15 spin-polarized electrons on Haldane's sphere at 2l = 28 with Coulomb repulsion in the n = 1 level

N = 15 spin-polarized electrons share the 29 orbitals of one Landau level on a sphere, a finite shell with l = 14. That is the value 2l = 2 N − 2 of the composite-fermion liquid ν = 1/2 state. With n_m the number of pairs of angular momentum 2l − m (m odd), and Haldane's pseudopotentials V_m as coefficients,
H = 0.4569 n₁ + 0.3561 n₃ + 0.267 n₅ + 0.2269 n₇ + 0.2029 n₉ + 0.1867 n₁₁ + 0.1752 n₁₃ + 0.1667 n₁₅ + 0.1603 n₁₇ + 0.1554 n₁₉ + 0.1518 n₂₁ + 0.1492 n₂₃ + 0.1475 n₂₅ + 0.1465 n₂₇.
These are the rounded values for 1/r (in units of e²/εℓ) in the n = 1 Landau level, with r the chord in magnetic lengths ℓ and radius √13. There is no neutralizing background. Bound the ground-state energy E.

Bounds are rounded outwards (lower ones down, upper ones up), and the certificate's constant down. Gaps come from the printed numbers.

The 14 numbers n_m ≥ 0 sum to 105. Spread evenly over the pair states they give 26.381, the mean energy of all 7.8×10⁷ states. The occupations 00111111100000000011111111000 of the L_z orbitals give E ≤ 25.479. An unrestricted determinant (0.4 s) gives E ≤ 25.437. Gaps to the best upper bound are given as shares of the 0.944 gained below that mean.

Minimizing ⟨H⟩ over mean n_m, under conditions that every state obeys, bounds E from below. The rank-k density multipole has the square G_k = 15 + 2 Σ R_k(m) n_m ≥ 0, where the 6j symbol in R_k(m) = 29(−1)^m{14 14 28−m; 14 14 k} makes it a polynomial in x = (28 − m)(29 − m)/420 − 1: R₁ = x, R₂ = (420 x² + x − 140)/279. The 14 holes form h_m = n_m − (1/29) w_m ≥ 0 pairs in a channel of w_m states, so n₁ ≥ 55/29, n₃ ≥ 51/29, n₅ ≥ 47/29 and so on.
With G₁ alone, the minimum 21.611 has n₇ = 525/41 and n₉ ≈ 92.20, where R₁ ≈ 0.100, −0.095 and G₁ = 0. Dually, with rounded multipliers, every V_m ≥ 0.2146 + 0.1229 R₁, and Σ R_k n_m ≥ −7.5, so E ≥ 105·0.2146 − 7.5·0.1229 ≥ 21.611.
With G₁ and G₂ alone, the minimum 23.620 has n₅ ≈ 45.87, n₇ ≈ 33.72 and n₂₇ ≈ 25.41, where R₂ ≈ −0.352, −0.486, 0.986 and G₁ = G₂ = 0. Dually, again with rounded multipliers, every V_m ≥ 0.2398 + 0.1509 R₁ + 0.0577 R₂, so E ≥ 105·0.2398 − 7.5·0.2086 ≥ 23.614.
With G₁, …, G₃ alone, the minimum 24.750 has n₁ ≈ 8.02, n₅ ≈ 51.26, n₁₅ ≈ 11.11 and n₁₇ ≈ 34.61, where R₃ ≈ 0.094, −0.401, 0.399, 0.227 and G₁ = G₂ = G₃ = 0.
With G₁, …, G₄ alone, the minimum 24.848 has n₁ ≈ 9.54, n₅ ≈ 46.28, n₁₃ = 270/29, n₁₅ ≈ 32.62 and n₂₇ ≈ 7.24, where R₄ ≈ −0.214, 0.031, −0.159, −0.378, 0.952 and G₁ = G₂ = G₃ = G₄ = 0.
Each row gives the bound, and the multipole that its minimum violates most, both from unrounded n_m.
conditions | E ≥ | gap | worst multipole | time
G_k, k ≤ 1 | 21.611 | 405% | G₂ = −88 | <1 ms
G_k, k ≤ 2 | 23.620 | 192% | G₃ = −82 | <1 ms
G_k, k ≤ 3 | 24.750 | 73% | G₇ = −30 | 1 ms
G_k, k ≤ 4 | 24.848 | 62% | G₇ = −41 | 1 ms
G_k, k ≤ 5 | 24.848 | 62% | G₇ = −41 | 1 ms
G_k, k ≤ 6 | 24.848 | 62% | G₇ = −41 | 2 ms
G_k, k ≤ 8 | 24.867 | 60% | G₉ = −23 | 3 ms
G_k, k ≤ 10 | 24.933 | 53% | G₁₅ = −9.5 | 4 ms
G_k, k ≤ 12 | 24.933 | 53% | G₁₅ = −9.5 | 5 ms
G_k, k ≤ 16 | 24.954 | 51% | G₂₆ = −3.0 | 9 ms
G_k, k ≤ 20 | 24.954 | 51% | G₂₆ = −1.7 | 10 ms
G_k, k ≤ 28 | 24.954 | 51% | all ≥ 0 | 10 ms
all G_k, holes | 24.957 | 51% | all ≥ 0 | 20 ms
Onsager's choice, subtracting the potential's own multipole expansion, gives 23.631 (gap 191%).

A rounded certificate for the full linear program subtracts
0.0958 G₁ + 0.051 G₂ + 0.0175 G₃ + 0.003 G₆ + 0.0064 G₇ + 0.0038 G₈ + 0.0019 G₉ + 0.0022 G₁₄ + 0.0027 G₁₅ + 0.0031 G₁₆ + 0.0002 G₂₆ + 0.0071 h₂₅ + 0.0068 h₂₇
from H, leaving the constant −2.811583 and pair energies ≥ 0.264376. So E ≥ 105·0.264376 − 2.811583 ≥ 24.947. The best trial state's excess of 0.490 over that sits, by unrounded values, in G₂ (25%), G₁ (18%), G₃ (14%), G₇ (10%), G₈ (7%) and G₆ (4%), with the other 22% in smaller terms. The unrounded certificate, which isn't printed, proves the stronger 24.957.

For cubic O, O†O + OO† has no three-body part, so it constrains the n_m too. Its positivity for O = a†a†a† (T1: 37 blocks up to 5×5, 70 ms) gives 25.086 (gap 37%). Adding O = a†a†a (T2: 41 blocks up to 14×14, 0.2 s) gives 25.174 (gap 28%). In all, 25.174 ≤ E ≤ 25.437, with the lower bound from the run with T2, whose own certificate isn't printed.

The mean n_m for m ≤ 19 at each optimum, and the structure factor from all the unrounded n_m (uncertified):
m | x | spread evenly | linear program | + T1, T2 | best trial
1 | 0.80 | 14.22 | 10.84 | 10.25 | 11.41
3 | 0.55 | 13.19 | 2.60 | 9.00 | 10.70
5 | 0.31 | 12.16 | 29.31 | 18.64 | 13.64
7 | 0.10 | 11.12 | 11.29 | 13.83 | 13.91
9 | −0.10 | 10.09 | 9.42 | 9.89 | 11.59
11 | −0.27 | 9.05 | 5.78 | 7.48 | 9.10
13 | −0.43 | 8.02 | 3.30 | 6.67 | 7.40
15 | −0.57 | 6.98 | 5.29 | 6.77 | 6.20
17 | −0.69 | 5.95 | 9.23 | 6.76 | 5.41
19 | −0.79 | 4.91 | 11.40 | 5.96 | 4.79
G_k/15 for k = 1, …, 12, linear program: 0, 0, 0, 0.55, 2.67, 0, 0, 0, 0, 1.56, 1.55, 1.27.
+ T1, T2: 0.00, 0.04, 0.13, 0.86, 1.39, 0.51, 0.33, 0.40, 0.63, 0.84, 0.89, 0.77.
Best trial: 0.06, 0.16, 0.27, 1.09, 0.71, 0.48, 0.50, 0.56, 0.65, 0.63, 0.64, 0.62.

Adding ⟨H⟩ ≤ 25.437 and extremizing each quantity proves that every ground state has 5.94 ≤ ⟨n₁⟩ ≤ 14.16, 5.97 ≤ ⟨n₃⟩ ≤ 22.19, 1.65 ≤ ⟨G₄⟩ ≤ 28.83 and G₁ ≤ 2.84. As L(L + 1) = 210 G₁, its angular momentum is L ≤ 23, out of a possible 105.